Three-index conditions on a few orbitals: disulfane (HSSH), (10e, 8o)

The model geometry is C2, with these bond lengths in Å: S1–S2 2.07; S1–H1, S2–H2 1.36. Angle: H1–S1–S2 98°. Dihedral: H1–S1–S2–H2 −91°. H is the Coulomb Hamiltonian of 10 electrons in the 8 natural orbitals of a ¹A CASSCF/cc-pVDZ solution, with 12 inner orbitals (6 a, 6 b) kept full. This finite model is defined by its integrals in double precision, and its lower bounds say nothing about the continuum.

Orbitals (C2 labels; main atomic weights):
1 (a): mainly s; S 3s 89%
2 (b): mainly s; S 3s 83%, S 3p 13%
3 (b): σ(S–H); S 3p 58%, H 1s 40%
4 (a): σ(S–H); S 3p 61%, H 1s 37%
5 (a): σ(S1–S2); S 3p 94%
6 (b): σ*(S1–S2); S 3p 88%
7 (a): σ*(S–H); H 1s 50%, S 3p 39%
8 (b): σ*(S–H); H 1s 48%, S 3p 37%

The determinant Φ with occupations |22222000⟩ lies at −796.2224 hartree. E is H's lowest singlet eigenvalue, in millihartree (mEh) from there, and −E will be called the correlation energy. On which orbitals must T1 and T2′ be imposed to mend the DQG lower bound?

Energy bounds are rounded outwards (lower ones down, upper ones up). The gaps and percentages that follow come from the printed numbers.

⟨H⟩ is linear in the one- and two-electron density matrices (the moments), so its minimum under conditions that every state obeys is a lower bound, here certified in interval arithmetic. The minimizing moments are called the optimum. With annihilators a, occupations n = a†a and their total N, ⟨B†B⟩ ≥ 0 for any linear combination B of monomials aa (D), a†a† (Q) or a†a (G). For aaa (T1) or a†aa (T2), the three-electron terms cancel in ⟨B†B + BB†⟩ ≥ 0. T2′ is ⟨B†B + CC†⟩ ≥ 0, where C is of type a†aa and B adds single annihilators to it. The moments are spin-invariant, and obey the sum rules ⟨X(N − 10)⟩ = ⟨XS_z⟩ = 0 for X = 1 or a†a.

Full CI (600 ¹A functions) gives a state Ψ with the leading weights |22222000⟩ 0.956, |22220200⟩ 0.012, |22112011⟩ 0.010, |22202020⟩ 0.0029, |22022020⟩ 0.0028, |22022002⟩ 0.0025 and occupations 1.997, 1.995, 1.975, 1.975, 1.968, 0.037, 0.027, 0.026. Ψ proves E ≤ −55.0739 and is numerically exact, so a lower bound's gap to that is its own slack. DQG gives E ≥ −58.89 in 0.4 s, a gap of 3.8161 mEh, or 6.9% of the correlation energy.

Restricted to k orbitals, T1 and T2′ are matrices with one row for each operator, or k(2k² − k + 1) spin-adapted rows. The DQG optimum, with (uncertified) occupations 1.995, 1.994, 1.974, 1.973, 1.967, 0.042, 0.029, 0.026, violates them by over 10⁻⁵ on 0 of the 28 pairs, 14 of the 56 triples and 49 of the 70 quadruples of orbitals. An eigenvalue is the least value of a condition's mean square over B with coefficients of norm 1. Each line below adds the conditions on one of the most violated sets to DQG, or on all sets of a size at once, as separate matrices.
orbitals | rows | lowest eigenvalue | E ≥ | DQG gap closed
{6,7,8} | 48 | −0.00090 | −58.85 | 1.0%
{3,4,5} | 48 | −0.00089 | −58.88 | 0.3%
{1,4,5} | 48 | −0.00050 | −58.88 | 0.3%
{4,5,6,8} | 116 | −0.0018 | −58.86 | 0.8%
{2,3,4,5} | 116 | −0.0017 | −58.81 | 2.1%
{3,4,5,6} | 116 | −0.0016 | −58.82 | 1.8%
{1,3,4,5} | 116 | −0.0014 | −58.84 | 1.3%
all pairs | 392 | – | −58.89 | 0%
all triples | 2688 | – | −58.76 | 3.4%
all quadruples | 8120 | – | −58.49 | 10%

Now grow the best of those quadruples, 2 [mainly s], 3, 4 [σ(S–H)] and 5 [σ(S1–S2)], by adding each time the orbital that exposes the lowest eigenvalue. The DQG optimum violates T2′ on the set. Take B₁ = a†₃↓a₅↑a₄↑, B₂ = a†₄↓a₅↑a₃↑ and B₃ = a†₅↓a₅↑a₃↑ (braces are anticommutators).
rounded mean of | Ψ | DQG
{B₁†, B₁} = (1−n₃↓)n₄↑n₅↑ + n₃↓(1−n₄↑)(1−n₅↑) = n₃↓ − n₃↓n₄↑ − n₃↓n₅↑ + n₄↑n₅↑ | 0.00629 | 0.00527
{B₂†, B₂} = n₃↑(1−n₄↓)n₅↑ + (1−n₃↑)n₄↓(1−n₅↑) | 0.00613 | 0.00500
{B₃†, B₃} = n₃↑n₅↑(1−n₅↓) + (1−n₃↑)(1−n₅↑)n₅↓ | 0.00139 | 0.00171
{B₁†, B₂} = −[n₅↑ + (1−n₅↑)]a†₄↑a†₄↓a₃↓a₃↑ = −a†₄↑a†₄↓a₃↓a₃↑ | −0.00579 | −0.00367
{B₁†, B₃} = −[n₅↑ + (1−n₅↑)]a†₄↑a†₅↓a₃↓a₃↑ = −a†₄↑a†₅↓a₃↓a₃↑ | −0.00100 | −0.00148
{B₂†, B₃} = −[n₃↑n₅↑ − (1−n₃↑)(1−n₅↑)]a†₅↓a₄↓ = (1 − n₃↑ − n₅↑)a†₅↓a₄↓ | 0.00048 | −0.00107
For B = B₁ + B₂ + B₃, the last column gives ⟨B†B + BB†⟩ = 0.00527 + 0.00500 + 0.00171 − 2×0.00367 − 2×0.00148 − 2×0.00107 = −0.00046, against 0.00119 in Ψ. With 116 rows on {2,3,4,5} (0.3 s), E ≥ −58.81: 2.1% of the DQG gap is closed.

Adding orbital 1, 6, 7 or 8 would expose an eigenvalue of −0.0014, −0.00093, −0.00052 or −0.00081, so 1 [mainly s] is next. The previous optimum violates T2′ on the enlarged set. Take B₁ = a†₂↓a₅↑a₁↑ and B₂ = a†₁↓a₅↑a₂↑.
rounded mean of | Ψ | optimum
{B₁†, B₁} = n₁↑(1−n₂↓)n₅↑ + (1−n₁↑)n₂↓(1−n₅↑) = n₂↓ − n₁↑n₂↓ + n₁↑n₅↑ − n₂↓n₅↑ | 0.00168 | 0.00175
{B₂†, B₂} = (1−n₁↓)n₂↑n₅↑ + n₁↓(1−n₂↑)(1−n₅↑) | 0.00096 | 0.00099
{B₁†, B₂} = −[n₅↑ + (1−n₅↑)]a†₁↑a†₁↓a₂↓a₂↑ = −a†₁↑a†₁↓a₂↓a₂↑ | −0.00095 | −0.00165
In the last column the cross term's size exceeds the Cauchy–Schwarz limit √(0.00175×0.00099) = 0.00132. For B = B₁ + B₂, ⟨B†B + BB†⟩ = 0.00175 + 0.00099 − 2×0.00165 = −0.00056, against 0.00074 in Ψ. With 230 rows on {1,2,3,4,5} (0.6 s), E ≥ −58.44: 12% of the DQG gap is closed.

Adding orbital 6, 7 or 8 would expose an eigenvalue of −0.00076, −0.00044 or −0.00083, so 8 [σ*(S–H)] is next. With 402 rows on {1,2,3,4,5,8} (0.9 s), E ≥ −58.36: 14% of the DQG gap is closed.

Adding orbital 6 or 7 would expose an eigenvalue of −0.0024 or −0.0025, so 7 [σ*(S–H)] is next. The previous optimum violates T1 on the enlarged set. Take B₁ = a₈↑a₅↑a₄↑, B₂ = a₇↑a₅↑a₃↑ and B₃ = a₇↑a₄↑a₃↑.
rounded mean of | Ψ | optimum
{B₁†, B₁} = n₄↑n₅↑n₈↑ + (1−n₄↑)(1−n₅↑)(1−n₈↑) = 1 − n₄↑ − n₅↑ − n₈↑ + n₄↑n₅↑ + n₄↑n₈↑ + n₅↑n₈↑ | 0.00617 | 0.00507
{B₂†, B₂} = n₃↑n₅↑n₇↑ + (1−n₃↑)(1−n₅↑)(1−n₇↑) | 0.00697 | 0.00490
{B₃†, B₃} = n₃↑n₄↑n₇↑ + (1−n₃↑)(1−n₄↑)(1−n₇↑) | 0.00132 | 0.00033
{B₁†, B₂} = [n₅↑ + (1−n₅↑)]a†₄↑a†₈↑a₇↑a₃↑ = a†₄↑a†₈↑a₇↑a₃↑ | −0.00586 | −0.00476
{B₁†, B₃} = −[n₄↑ + (1−n₄↑)]a†₅↑a†₈↑a₇↑a₃↑ = −a†₅↑a†₈↑a₇↑a₃↑ | 0.00109 | 0.00090
{B₂†, B₃} = [n₃↑n₇↑ − (1−n₃↑)(1−n₇↑)]a†₅↑a₄↑ = −(1 − n₃↑ − n₇↑)a†₅↑a₄↑ | −0.00111 | −0.00039
For B = B₁ + B₂ − B₃, the last column gives ⟨B†B + BB†⟩ = 0.00507 + 0.00490 + 0.00033 − 2×0.00476 − 2×0.00090 + 2×0.00039 = −0.00024, against 0.00278 in Ψ. With 644 rows on {1,2,3,4,5,7,8} (2.0 s), E ≥ −57.60: 34% of the DQG gap is closed.

Orbital 6 [σ*(S1–S2)] comes last. The previous optimum violates T1 on the enlarged set. Take B₁ = a₈↑a₇↑a₅↑, B₂ = a₇↑a₆↑a₄↑, B₃ = a₇↑a₆↑a₅↑ and B₄ = a₈↑a₇↑a₄↑.
rounded mean of | Ψ | optimum
{B₁†, B₁} = n₅↑n₇↑n₈↑ + (1−n₅↑)(1−n₇↑)(1−n₈↑) = 1 − n₅↑ − n₇↑ − n₈↑ + n₅↑n₇↑ + n₅↑n₈↑ + n₇↑n₈↑ | 0.013770 | 0.012271
{B₂†, B₂} = n₄↑n₆↑n₇↑ + (1−n₄↑)(1−n₆↑)(1−n₇↑) | 0.005379 | 0.005492
{B₃†, B₃} = n₅↑n₆↑n₇↑ + (1−n₅↑)(1−n₆↑)(1−n₇↑) | 0.001249 | 0.001410
{B₄†, B₄} = n₄↑n₇↑n₈↑ + (1−n₄↑)(1−n₇↑)(1−n₈↑) | 0.000959 | 0.001269
{B₁†, B₂} = −[n₇↑ + (1−n₇↑)]a†₅↑a†₈↑a₆↑a₄↑ = −a†₅↑a†₈↑a₆↑a₄↑ | −0.003646 | −0.004637
{B₁†, B₃} = −[n₅↑n₇↑ − (1−n₅↑)(1−n₇↑)]a†₈↑a₆↑ = (1 − n₅↑ − n₇↑)a†₈↑a₆↑ | 0.003276 | 0.003584
{B₁†, B₄} = [n₇↑n₈↑ − (1−n₇↑)(1−n₈↑)]a†₅↑a₄↑ = −(1 − n₇↑ − n₈↑)a†₅↑a₄↑ | −0.001123 | −0.001128
{B₂†, B₃} = [n₆↑n₇↑ − (1−n₆↑)(1−n₇↑)]a†₄↑a₅↑ = −(1 − n₆↑ − n₇↑)a†₄↑a₅↑ | 0.000020 | −0.000241
{B₂†, B₄} = −[n₄↑n₇↑ − (1−n₄↑)(1−n₇↑)]a†₆↑a₈↑ = (1 − n₄↑ − n₇↑)a†₆↑a₈↑ | −0.001347 | −0.000972
{B₃†, B₄} = −[n₇↑ + (1−n₇↑)]a†₅↑a†₆↑a₈↑a₄↑ = −a†₅↑a†₆↑a₈↑a₄↑ | −0.000663 | −0.000454
For B = B₁ + B₂ − 2B₃ + B₄, the last column gives ⟨B†B + BB†⟩ = 0.012271 + 0.005492 + 4×0.001410 + 0.001269 − 2×0.004637 − 4×0.003584 − 2×0.001128 + 4×0.000241 − 2×0.000972 + 4×0.000454 = −0.000358, against 0.002340 in Ψ.
The previous optimum violates T2′ on the enlarged set. Take B₁ = a†₇↓a₈↑a₆↑, B₂ = a†₈↓a₇↑a₆↑ and B₃ = a†₈↓a₈↑a₇↑.
rounded mean of | Ψ | optimum
{B₁†, B₁} = n₆↑(1−n₇↓)n₈↑ + (1−n₆↑)n₇↓(1−n₈↑) = n₇↓ − n₆↑n₇↓ + n₆↑n₈↑ − n₇↓n₈↑ | 0.00642 | 0.00599
{B₂†, B₂} = n₆↑n₇↑(1−n₈↓) + (1−n₆↑)(1−n₇↑)n₈↓ | 0.00554 | 0.00539
{B₃†, B₃} = n₇↑n₈↑(1−n₈↓) + (1−n₇↑)(1−n₈↑)n₈↓ | 0.00193 | 0.00141
{B₁†, B₂} = −[n₆↑ + (1−n₆↑)]a†₈↑a†₈↓a₇↓a₇↑ = −a†₈↑a†₈↓a₇↓a₇↑ | −0.00561 | −0.00565
{B₁†, B₃} = −[n₈↑ + (1−n₈↑)]a†₆↑a†₈↓a₇↓a₇↑ = −a†₆↑a†₈↓a₇↓a₇↑ | 0.00152 | 0.00107
{B₂†, B₃} = −[n₇↑(1−n₈↓) − (1−n₇↑)n₈↓]a†₆↑a₈↑ = −(n₇↑ − n₈↓)a†₆↑a₈↑ | −0.00073 | 0.00033
For B = B₁ + B₂ − B₃, the last column gives ⟨B†B + BB†⟩ = 0.00599 + 0.00539 + 0.00141 − 2×0.00565 − 2×0.00107 − 2×0.00033 = −0.00131, against 0.00109 in Ψ. With 968 rows on {1,2,3,4,5,6,7,8} (5.3 s), E ≥ −55.1158: 99% of the DQG gap is closed, and 0.0419 mEh (0.076% of the correlation energy) is left.

Leaving one orbital out loses part of the full gain, from DQG to T1 and T2′ on all orbitals:
orbital | occupation in Ψ | E ≥ | share of the full gain lost
1 [mainly s] | 1.997 | −57.33 | 59%
2 [mainly s] | 1.995 | −57.42 | 61%
3 [σ(S–H)] | 1.975 | −57.77 | 70%
4 [σ(S–H)] | 1.975 | −57.62 | 66%
5 [σ(S1–S2)] | 1.968 | −57.44 | 62%
6 [σ*(S1–S2)] | 0.037 | −57.60 | 66%
7 [σ*(S–H)] | 0.027 | −57.57 | 65%
8 [σ*(S–H)] | 0.026 | −57.56 | 65%